A renormalized lower bound for a spin-½ chain with XZX, XZ, ZX and Z terms

Each site n ∈ ℤ has a spin ½, with Pauli matrices Xₙ, Yₙ, Zₙ, and

H = Σₙ [−XₙZₙ₊₁Xₙ₊₂ − XₙZₙ₊₁ − ZₙXₙ₊₁ + 0.5 Zₙ].

Bound the ground-state energy per site, e, by consistent marginals that a matrix-product tensor compresses.

Bounds are rounded outwards (lower ones down, upper ones up). Gaps come from the printed numbers.

Take the matrix-product state with A(↑) = [[8, −2], [2, −4]] and A(↓) = [[4, 5], [−5, 3]]. On the entries 11, 12, 22 of a symmetric M, its transfer map M → ΣAMAᵀ is [[80, 8, 29], [−4, −49, 23], [29, −46, 25]], with leading eigenvalue 92.09. Contracting with the left and right fixed points [[0.711, −0.027], [−0.027, 0.289]] and [[0.711, 0.027], [0.027, 0.289]] (shown rounded) gives ⟨XₙZₙ₊₁Xₙ₊₂⟩ = 0.7675, ⟨XₙZₙ₊₁⟩ = 0.5389, ⟨ZₙXₙ₊₁⟩ = 0.5389 and ⟨Zₙ⟩ = 0.2535, so e ≤ −1.7185. Bond dimension χ = 16 gives e ≤ −1.727532. The best product state found has −1.274050, which puts the correlation energy at about 0.453482. Gaps to −1.727532, in brackets below, are fractions of that.

Minimizing the energy over density matrices of a window whose left and right marginals agree gives e ≥ −1.852 on 3 sites (27%), −1.744 on 4 (3.6%), −1.738 on 5 (2.3%), −1.7289 on 6 (0.30%) and −1.72830 on 7 (0.17%), the last in 2 s.

Beyond six sites, keep only ω = (1⊗W⊗1)ρ(1⊗W⊗1)ᵀ, of side 4χ², where W sends the inner spins to the product of their matrices: ↑↑ → [[60, −8], [8, 12]], ↑↓ → [[42, 34], [28, −2]], ↓↑ → [[42, −28], [−34, −2]], ↓↓ → [[−9, 35], [−35, −16]], and so on. If R and L multiply in one more spin's matrix on the right and on the left, the next length's ω′ ⪰ 0 has tr_right ω′ = (1⊗R)ω(1⊗R)ᵀ and tr_left ω′ = (L⊗1)ω(L⊗1)ᵀ. The true state meets all these conditions whatever the tensor, so each entry below is a lower bound on e. A column ends when it stalls, closes the gap or grows costly.

sites | side of ρ | the tensor above | a χ = 3 tensor with energy −1.72703 | a χ = 4 tensor with energy −1.727477
8 | 256 | −1.72830 (0.17%), 0.2 s | −1.72830 (0.17%), 0.5 s | −1.72830 (0.17%), 4 s
12 | 4096 | −1.72793 (0.088%), 0.3 s | −1.727578 (0.010%), 1 s | −1.727553 (0.0046%), 17 s
16 | 65536 | −1.72793 (0.088%), 0.4 s | −1.727574 (0.0093%), 3 s | −1.727548 (0.0035%), 32 s
24 | 2²⁴ | not run | −1.727573 (0.0090%), 5 s | −1.727548 (0.0035%), 66 s

Compression leaves a gap of 0.000016 at best in this table, 48 times smaller than the 0.000768 of seven full sites. A random χ = 2 tensor gives −1.72797 (0.097%) on 12 sites. Altogether −1.727548 ≤ e ≤ −1.727532. The lower bound comes from the table's entry for 24 sites and χ = 4, and the upper from the state with χ = 16, by separate certificates that are not printed.

uncertified mean | optimum on 24 sites, χ = 4 | a trial state of large χ
XₙZₙ₊₁Xₙ₊₂ | 0.7769 | 0.7770
XₙZₙ₊₁ | 0.5349 | 0.5349
ZₙXₙ₊₁ | 0.5349 | 0.5349
Zₙ | 0.2384 | 0.2386